A lower bound worked in full for SeBr₂, (4e, 4o)

The model geometry is C2v, with these bond lengths in Å: each Se–Br 2.32. Angle: Br1–Se–Br2 103°. H is the Coulomb Hamiltonian of 4 electrons in the 4 natural orbitals of a ¹A₁ CASSCF/cc-pVDZ solution, with 50 inner orbitals (20 a₁, 6 a₂, 9 b₁, 15 b₂) kept full.

Orbitals (C2v labels; main atomic weights):
1 (b₂): σ(Se–Br); Br 4p 62%, Se 4p 35%
2 (a₁): σ(Se–Br); Br 4p 52%, Se 4p 46%
3 (a₁): σ*(Se–Br); Se 4p 44%, Br 4p 43%
4 (b₂): σ*(Se–Br); Se 4p 54%, Br 4p 38%

With E_pq = Σ_σ a†_pσ a_qσ, and leaving out the constant energy of the nuclei and inner orbitals, H = Σ h_pq E_pq + ½ Σ (pq|rs)(E_pq E_rs − δ_qr E_ps). The integrals below, rounded to whole millihartrees (mEh), define this finite model, whose lower bounds say nothing about the continuum. Those not related to them by permutation symmetry are zero.
h₁₁ = −1381, h₂₂ = −1336, h₃₃ = −1071, h₄₄ = −1027, h₁₄ = −98, h₂₃ = 91
(11|11) = 319, (22|22) = 310, (33|33) = 342, (44|44) = 342, (11|22) = 301, (11|33) = 311, (11|44) = 319, (22|33) = 319, (22|44) = 306, (33|44) = 320
(12|12) = 76, (13|13) = 44, (14|14) = 74, (23|23) = 75, (24|24) = 37, (34|34) = 59
(11|14) = 22, (11|23) = −10, (12|13) = 42, (12|24) = −38, (12|34) = −64, (13|24) = −39, (13|34) = −35, (14|22) = 22, (14|23) = −62, (14|33) = 26, (14|44) = 47, (22|23) = −32, (23|33) = −39, (23|44) = −31, (24|34) = 32

Enclose its lowest singlet energy E by a trial state and a certificate short enough to check.

Energy bounds are rounded outwards (lower ones down, upper ones up), and floors on eigenvalues and the certificate's constant are rounded down. Gaps come from the printed energies.

The determinant Φ with occupations |2200⟩ has E₀ = 2h₁₁ + 2h₂₂ + (11|11) + (22|22) + 4(11|22) − 2(12|12) = −3753. These orthogonal functions have its spin:
E₃₂E₄₁Φ, with squared norm 4 and coupling to Φ −2(13|24) + 4(14|23) = −170
E₃₂²Φ/2, with coupling to Φ (23|23) = 75, lies −2h₂₂ + 2h₃₃ − (22|22) + (33|33) − 4(11|22) + 4(11|33) + 2(12|12) − 2(13|13) = 666 above it
E₄₁²Φ/2, with coupling to Φ (14|14) = 74
E₃₁²Φ/2, with coupling to Φ (13|13) = 44
E₄₂²Φ/2, with coupling to Φ (24|24) = 37
On Φ and these, H − E₀ has the lower triangle [0; −170, 3420; 75, −120, 666; 74, −120, 0, 829; 44, 206, 76, 59, 717; 37, 206, 59, 76, 0, 726]. The coefficients 1, 0.05, −0.09, −0.07, −0.06, −0.05 give E ≤ −3753 − 25.4037/1.0291 ≤ −3777.68. Full CI, which is numerically exact, gives E ≤ −3787.691, so the correlation energy E₀ − E is 34.691 mEh.

On 4 electrons, H is a sum over pairs of K = (h + h′)/3 + v, where h and h′ act on the pair's two electrons and v is their repulsion. A singlet has on average 3 singlet and 3 triplet pairs. Each costs at least K's lowest eigenvalue for its spin (the D condition). The normalized pair 11 has 2×(−1381)/3 + 319 = −601.7, and 12 has (−1381 − 1336)/3 + 301 ± 76. Here are K's blocks, as rounded lower triangles, each with a floor on its eigenvalues that was proved by exact elimination.
Singlet 11, 14, 22, 23, 33, 44: [−601.7; −15.1, −409.7; 76.0, −53.7, −580.7; 59.4, −103.0, −2.4, −408.3; 44.0, −49.5, 75.0, −12.3, −372.0; 74.0, 20.3, 37.0, 45.3, 59.0, −342.7] ≥ −684.2
Singlet 12, 13, 24, 34: [−528.7; 62.3, −462.3; −48.7, −126.0, −444.7; −101.0, −41.7, 31.3, −320.3] ≥ −589.6
Triplet 12, 13, 24, 34: [−680.7; −21.7, −550.3; −27.3, −2.0, −518.7; 23.0, −28.3, −32.7, −438.3] ≥ −689.3
Triplet 14, 23: [−557.7; −25.0, −558.3] ≥ −583.1
So E ≥ −3×684.2 − 3×689.3 = −4120.5, a gap of 959% of the correlation energy.

Holes give the Q condition. The full shell has the Fock elements F₁₁ = −1381 + 319 + 2×301 − 76 + 2×311 − 44 + 2×319 − 74 = 606, F₂₂ = −1336 + 310 + 2×301 − 76 + 2×319 − 75 + 2×306 − 37 = 638, F₃₃ = −1071 + 342 + 2×311 − 44 + 2×319 − 75 + 2×320 − 59 = 993, F₄₄ = −1027 + 342 + 2×319 − 74 + 2×306 − 37 + 2×320 − 59 = 1035, F₁₄ = 140 and F₂₃ = −136, and the energy tr(h + F) = −1543. Its 4 holes have −F for h and the same repulsion, and form 3 singlet and 3 triplet pairs.
Singlet 11, 14, 22, 23, 33, 44: [−85.0; −34.9, −154.0; 76.0, −53.7, −115.3; 59.4, −103.0, 18.9, −149.7; 44.0, −49.5, 75.0, 9.0, −320.0; 74.0, 0.5, 37.0, 45.3, 59.0, −348.0] ≥ −409.9
Singlet 12, 13, 24, 34: [−37.7; 77.3, −178.0; −62.7, −126.0, −214.7; −101.0, −55.7, 46.3, −297.0] ≥ −337.5
Triplet 12, 13, 24, 34: [−189.7; −6.7, −266.0; −13.3, −2.0, −288.7; 23.0, −14.3, −17.7, −415.0] ≥ −420.6
Triplet 14, 23: [−302.0; −25.0, −299.7] ≥ −325.9
So E ≥ −1543 − 3×409.9 − 3×420.6 = −4034.5, a gap of 711%.

Subtracting squares first does better. Let γ_pq = ⟨E_pq⟩ and Γ_pq,rs = Σ_στ ⟨a†_pσ a†_qτ a_sτ a_rσ⟩ = Γ_qp,sr = Γ_rs,pq in a real state, so that ⟨H⟩ = Σ h_pq γ_pq + ½ Σ (pr|qs) Γ_pq,rs. ‖B‖² is ⟨B†B⟩ summed over any spin components, P†_pq = a†_p↑a†_q↓ + a†_q↑a†_p↓ (one term if p = q), and σ_pq = a†_p σ a_q with Pauli's matrices.
s₁ = ‖P†₁₂ + 0.36P†₁₃ − 0.32P†₂₄ − 0.16P†₃₄‖² = 2.5152 − 1.1296γ₁₁ − 1.1024γ₂₂ − 0.1552γ₃₃ − 0.128γ₄₄ + 0.7552γ₁₄ − 0.8224γ₂₃ + Γ₁₂,₁₂ + Γ₁₂,₂₁ + 0.1296Γ₁₃,₁₃ + 0.1296Γ₁₃,₃₁ + 0.1024Γ₂₄,₂₄ + 0.1024Γ₂₄,₄₂ + 0.0256Γ₃₄,₃₄ + 0.0256Γ₃₄,₄₃ + 0.72Γ₁₂,₁₃ − 0.64Γ₁₂,₂₄ + 0.72Γ₁₂,₃₁ − 0.32Γ₁₂,₃₄ − 0.64Γ₁₂,₄₂ − 0.32Γ₁₂,₄₃ − 0.2304Γ₁₃,₂₄ − 0.1152Γ₁₃,₃₄ − 0.2304Γ₁₃,₄₂ − 0.1152Γ₁₃,₄₃ + 0.1024Γ₂₄,₃₄ + 0.1024Γ₂₄,₄₃
s₂ = ‖P†₁₁ + P†₂₂ + 0.18P†₃₃ + 0.15P†₄₄‖² = 2.0549 − γ₁₁ − γ₂₂ − 0.0324γ₃₃ − 0.0225γ₄₄ + 0.5Γ₁₁,₁₁ + 0.5Γ₂₂,₂₂ + 0.0162Γ₃₃,₃₃ + 0.01125Γ₄₄,₄₄ + Γ₁₁,₂₂ + 0.18Γ₁₁,₃₃ + 0.15Γ₁₁,₄₄ + 0.18Γ₂₂,₃₃ + 0.15Γ₂₂,₄₄ + 0.027Γ₃₃,₄₄
s₃ = ‖σ₃₄ − 0.95σ₁₂ − 0.92σ₂₁ + 0.69σ₄₃‖² = 2.5392γ₁₁ + 2.7075γ₂₂ + 1.4283γ₃₃ + 3γ₄₄ − 3.4978Γ₁₂,₁₂ − 1.7489Γ₁₂,₂₁ − 2.9522Γ₃₄,₃₄ − 1.4761Γ₃₄,₄₃ − 5.244Γ₁₁,₂₂ + 3.151Γ₁₃,₂₄ + 6.302Γ₁₃,₄₂ + 3.1696Γ₁₄,₂₃ + 6.3392Γ₁₄,₃₂ − 4.14Γ₃₃,₄₄
s₄ = ‖E₁₄ − 0.99E₂₃ − 0.21E₃₂ + 0.2E₄₁‖² = 0.04γ₁₁ + 0.0441γ₂₂ + 0.9801γ₃₃ + γ₄₄ + 1.04Γ₁₄,₄₁ + 1.0242Γ₂₃,₃₂ + 0.4Γ₁₁,₄₄ − 0.816Γ₁₂,₄₃ − 2.064Γ₁₃,₄₂ + 0.4158Γ₂₂,₃₃
s₅ = ‖P†₁₁ + 0.59P†₂₃ − 0.52P†₁₄ + 0.14P†₄₄‖² = 2.2566 − 1.2704γ₁₁ − 0.3481γ₂₂ − 0.3481γ₃₃ − 0.29γ₄₄ + 1.1856γ₁₄ + 0.5Γ₁₁,₁₁ + 0.2704Γ₁₄,₁₄ + 0.2704Γ₁₄,₄₁ + 0.3481Γ₂₃,₂₃ + 0.3481Γ₂₃,₃₂ + 0.0098Γ₄₄,₄₄ − 1.04Γ₁₁,₁₄ + 1.18Γ₁₁,₂₃ + 0.14Γ₁₁,₄₄ − 0.6136Γ₁₄,₂₃ − 0.6136Γ₁₄,₃₂ − 0.1456Γ₁₄,₄₄ + 0.1652Γ₂₃,₄₄
s₆ = ‖P†₁₃ − 0.35P†₁₂ + 0.05P†₃₄ + 0.01P†₂₄‖² = 2.2502 − 1.1225γ₁₁ − 0.1226γ₂₂ − 1.0025γ₃₃ − 0.0026γ₄₄ − 0.093γ₁₄ + 0.699γ₂₃ + 0.1225Γ₁₂,₁₂ + 0.1225Γ₁₂,₂₁ + Γ₁₃,₁₃ + Γ₁₃,₃₁ + 0.0001Γ₂₄,₂₄ + 0.0001Γ₂₄,₄₂ + 0.0025Γ₃₄,₃₄ + 0.0025Γ₃₄,₄₃ − 0.7Γ₁₂,₁₃ − 0.007Γ₁₂,₂₄ − 0.7Γ₁₂,₃₁ − 0.035Γ₁₂,₃₄ − 0.007Γ₁₂,₄₂ − 0.035Γ₁₂,₄₃ + 0.02Γ₁₃,₂₄ + 0.1Γ₁₃,₃₄ + 0.02Γ₁₃,₄₂ + 0.1Γ₁₃,₄₃ + 0.001Γ₂₄,₃₄ + 0.001Γ₂₄,₄₃
s₇ = ‖P†₂₂ + 0.54P†₂₃ − 0.3P†₁₄ + 0.16P†₃₃‖² = 1.7888 − 0.09γ₁₁ − 1.2916γ₂₂ − 0.3172γ₃₃ − 0.09γ₄₄ − 1.2528γ₂₃ + 0.09Γ₁₄,₁₄ + 0.09Γ₁₄,₄₁ + 0.5Γ₂₂,₂₂ + 0.2916Γ₂₃,₂₃ + 0.2916Γ₂₃,₃₂ + 0.0128Γ₃₃,₃₃ − 0.6Γ₁₄,₂₂ − 0.324Γ₁₄,₂₃ − 0.324Γ₁₄,₃₂ − 0.096Γ₁₄,₃₃ + 1.08Γ₂₂,₂₃ + 0.16Γ₂₂,₃₃ + 0.1728Γ₂₃,₃₃
s₈ = ‖E₁₂ − 0.77E₄₃ − 0.53E₂₄ − 0.53E₃₄‖² = γ₂₂ + 0.5929γ₃₃ + 0.5618γ₄₄ + Γ₁₂,₂₁ + 0.2809Γ₂₄,₄₂ + 0.8738Γ₃₄,₄₃ − 1.54Γ₁₃,₂₄ − 1.06Γ₁₄,₂₂ − 1.06Γ₁₄,₂₃ + 0.8162Γ₂₃,₄₄ + 0.5618Γ₂₄,₄₃ + 0.8162Γ₃₃,₄₄
s₉ = ‖σ₁₁ + 0.97σ₂₂‖² = 3γ₁₁ + 2.8227γ₂₂ − 3Γ₁₁,₁₁ − 1.94Γ₁₂,₁₂ − 3.88Γ₁₂,₂₁ − 2.8227Γ₂₂,₂₂
s₁₀ = ‖E₂₄ − 0.91E₁₃ − 0.12E₃₁ + 0.09E₄₂‖² = 0.0144γ₁₁ + 0.0081γ₂₂ + 0.8281γ₃₃ + γ₄₄ + 0.8425Γ₁₃,₃₁ + 1.0081Γ₂₄,₄₂ + 0.2184Γ₁₁,₃₃ − 0.4038Γ₁₂,₃₄ − 1.8416Γ₁₄,₃₂ + 0.18Γ₂₂,₄₄

In ⟨H⟩ − 112.7s₁ − 116.3s₂ − 8s₃ − 84.6s₄ − 69s₅ − 9s₆ − 34s₇ − 44s₈ − 10.5s₉ − 59s₁₀, these coefficients change:
constant: −2.5152×112.7 − 2.0549×116.3 − 2.2566×69 − 2.2502×9 − 1.7888×34 ≥ −759.23
γ₁₁: −1381 + 1.1296×112.7 + 116.3 − 2.5392×8 − 0.04×84.6 + 1.2704×69 + 1.1225×9 + 0.09×34 − 3×10.5 − 0.0144×59 ≈ −1092.62
γ₂₂: −1336 + 1.1024×112.7 + 116.3 − 2.7075×8 − 0.0441×84.6 + 0.3481×69 + 0.1226×9 + 1.2916×34 − 44 − 2.8227×10.5 − 0.0081×59 ≈ −1125.93
γ₃₃: −1071 + 0.1552×112.7 + 0.0324×116.3 − 1.4283×8 − 0.9801×84.6 + 0.3481×69 + 1.0025×9 + 0.3172×34 − 0.5929×44 − 0.8281×59 ≈ −1175.2
γ₄₄: −1027 + 0.128×112.7 + 0.0225×116.3 − 3×8 − 84.6 + 0.29×69 + 0.0026×9 + 0.09×34 − 0.5618×44 − 59 ≈ −1179.18
γ₁₄: −196 − 0.7552×112.7 − 1.1856×69 + 0.093×9 ≈ −362.08
γ₂₃: 182 + 0.8224×112.7 − 0.699×9 + 1.2528×34 ≈ 310.99
Γ₁₁,₁₁: 159.5 − 0.5×116.3 − 0.5×69 + 3×10.5 = 98.35
Γ₁₂,₁₂: 301 − 112.7 + 3.4978×8 − 0.1225×9 + 1.94×10.5 ≈ 235.55
Γ₁₂,₂₁: 76 − 112.7 + 1.7489×8 − 0.1225×9 − 44 + 3.88×10.5 ≈ −27.07
Γ₁₃,₁₃: 311 − 0.1296×112.7 − 9 ≈ 287.39
Γ₁₃,₃₁: 44 − 0.1296×112.7 − 9 − 0.8425×59 ≈ −29.31
Γ₁₄,₁₄: 319 − 0.2704×69 − 0.09×34 ≈ 297.28
Γ₁₄,₄₁: 74 − 1.04×84.6 − 0.2704×69 − 0.09×34 ≈ −35.7
Γ₂₂,₂₂: 155 − 0.5×116.3 − 0.5×34 + 2.8227×10.5 ≈ 109.49
Γ₂₃,₂₃: 319 − 0.3481×69 − 0.2916×34 ≈ 285.07
Γ₂₃,₃₂: 75 − 1.0242×84.6 − 0.3481×69 − 0.2916×34 ≈ −45.58
Γ₂₄,₂₄: 306 − 0.1024×112.7 − 0.0001×9 ≈ 294.46
Γ₂₄,₄₂: 37 − 0.1024×112.7 − 0.0001×9 − 0.2809×44 − 1.0081×59 ≈ −46.38
Γ₃₃,₃₃: 171 − 0.0162×116.3 − 0.0128×34 ≈ 168.68
Γ₃₄,₃₄: 320 − 0.0256×112.7 + 2.9522×8 − 0.0025×9 ≈ 340.71
Γ₃₄,₄₃: 59 − 0.0256×112.7 + 1.4761×8 − 0.0025×9 − 0.8738×44 ≈ 29.45
Γ₄₄,₄₄: 171 − 0.01125×116.3 − 0.0098×69 ≈ 169.02
Γ₁₁,₁₄: 44 + 1.04×69 = 115.76
Γ₁₁,₂₂: 76 − 116.3 + 5.244×8 ≈ 1.65
Γ₁₁,₂₃: 84 − 1.18×69 = 2.58
Γ₁₁,₃₃: 44 − 0.18×116.3 − 0.2184×59 ≈ 10.18
Γ₁₁,₄₄: 74 − 0.15×116.3 − 0.4×84.6 − 0.14×69 ≈ 13.06
Γ₁₂,₁₃: −20 − 0.72×112.7 + 0.7×9 ≈ −94.84
Γ₁₂,₂₄: −76 + 0.64×112.7 + 0.007×9 ≈ −3.81
Γ₁₂,₃₁: 84 − 0.72×112.7 + 0.7×9 ≈ 9.16
Γ₁₂,₃₄: −78 + 0.32×112.7 + 0.035×9 + 0.4038×59 ≈ −17.8
Γ₁₂,₄₂: 44 + 0.64×112.7 + 0.007×9 ≈ 116.19
Γ₁₂,₄₃: −124 + 0.32×112.7 + 0.816×84.6 + 0.035×9 ≈ −18.59
Γ₁₃,₂₄: −128 + 0.2304×112.7 − 3.151×8 − 0.02×9 + 1.54×44 ≈ −59.66
Γ₁₃,₃₄: −70 + 0.1152×112.7 − 0.1×9 ≈ −57.92
Γ₁₃,₄₂: −124 + 0.2304×112.7 − 6.302×8 + 2.064×84.6 − 0.02×9 ≈ 25.98
Γ₁₃,₄₃: 52 + 0.1152×112.7 − 0.1×9 ≈ 64.08
Γ₁₄,₂₂: −76 + 0.6×34 + 1.06×44 = −8.96
Γ₁₄,₂₃: −128 − 3.1696×8 + 0.6136×69 + 0.324×34 + 1.06×44 ≈ −53.36
Γ₁₄,₃₂: −78 − 6.3392×8 + 0.6136×69 + 0.324×34 + 1.8416×59 ≈ 33.3
Γ₁₄,₃₃: −70 + 0.096×34 ≈ −66.74
Γ₁₄,₄₄: 94 + 0.1456×69 ≈ 104.05
Γ₂₂,₂₃: −64 − 1.08×34 = −100.72
Γ₂₂,₃₃: 75 − 0.18×116.3 − 0.4158×84.6 − 0.16×34 ≈ 13.45
Γ₂₂,₄₄: 37 − 0.15×116.3 − 0.18×59 ≈ 8.94
Γ₂₃,₃₃: −78 − 0.1728×34 ≈ −83.88
Γ₂₃,₄₄: 64 − 0.1652×69 − 0.8162×44 ≈ 16.69
Γ₂₄,₃₄: −62 − 0.1024×112.7 − 0.001×9 ≈ −73.55
Γ₂₄,₄₃: 64 − 0.1024×112.7 − 0.001×9 − 0.5618×44 ≈ 27.73
Γ₃₃,₄₄: 59 − 0.027×116.3 + 4.14×8 − 0.8162×44 ≈ 53.07
Sharing each, unrounded, among its equal moments gives new integrals, and a new K.
Singlet 11, 14, 22, 23, 33, 44: [−531.71; −3.49, −495.69; 1.65, −6.34, −531.64; 1.82, −10.03, 2.08, −527.56; 10.18, −47.19, 13.45, 13.99, −446.11; 13.06, −11.77, 8.94, 11.80, 53.07, −448.09] ≥ −533.85
Singlet 12, 13, 24, 34: [−531.04; 8.99, −497.86; −4.16, −16.84, −520.29; −18.19, −57.26, 28.92, −414.63] ≥ −533.85
Triplet 12, 13, 24, 34: [−476.90; −0.17, −439.23; 0.35, −42.82, −427.53; 0.40, −0.65, 1.19, −473.54] ≥ −476.97
Triplet 14, 23: [−424.28; −43.33, −436.40] ≥ −474.10
So E ≥ −759.23 − 3×533.85 − 3×476.97 = −3791.69, a gap of 12%, and with the short trial state −3791.69 ≤ E ≤ −3777.68.

What each square buys, with the weights optimized afresh each time:
square | E ≥ with those up to it | E ≥ with all but it
s₁ | −3973.1 | −3922.0
s₂ | −3876.9 | −3937.6
s₃ | −3864.9 | −3812.2
s₄ | −3854.8 | −3827.0
s₅ | −3840.4 | −3834.0
s₆ | −3823.0 | −3794.2
s₇ | −3814.2 | −3806.3
s₈ | −3802.6 | −3814.0
s₉ | −3796.8 | −3802.6
s₁₀ | −3791.4 | −3796.8

A semidefinite program over all squares of aa, a†a† and a†a (DQG) certifies −3788.586 (a gap of 2.6%, in 0.06 s). Adding T1 and T2′, the sums of two squares of cubic operators whose three-electron terms cancel, gives −3787.704 (a gap of 0.037%, in 0.2 s).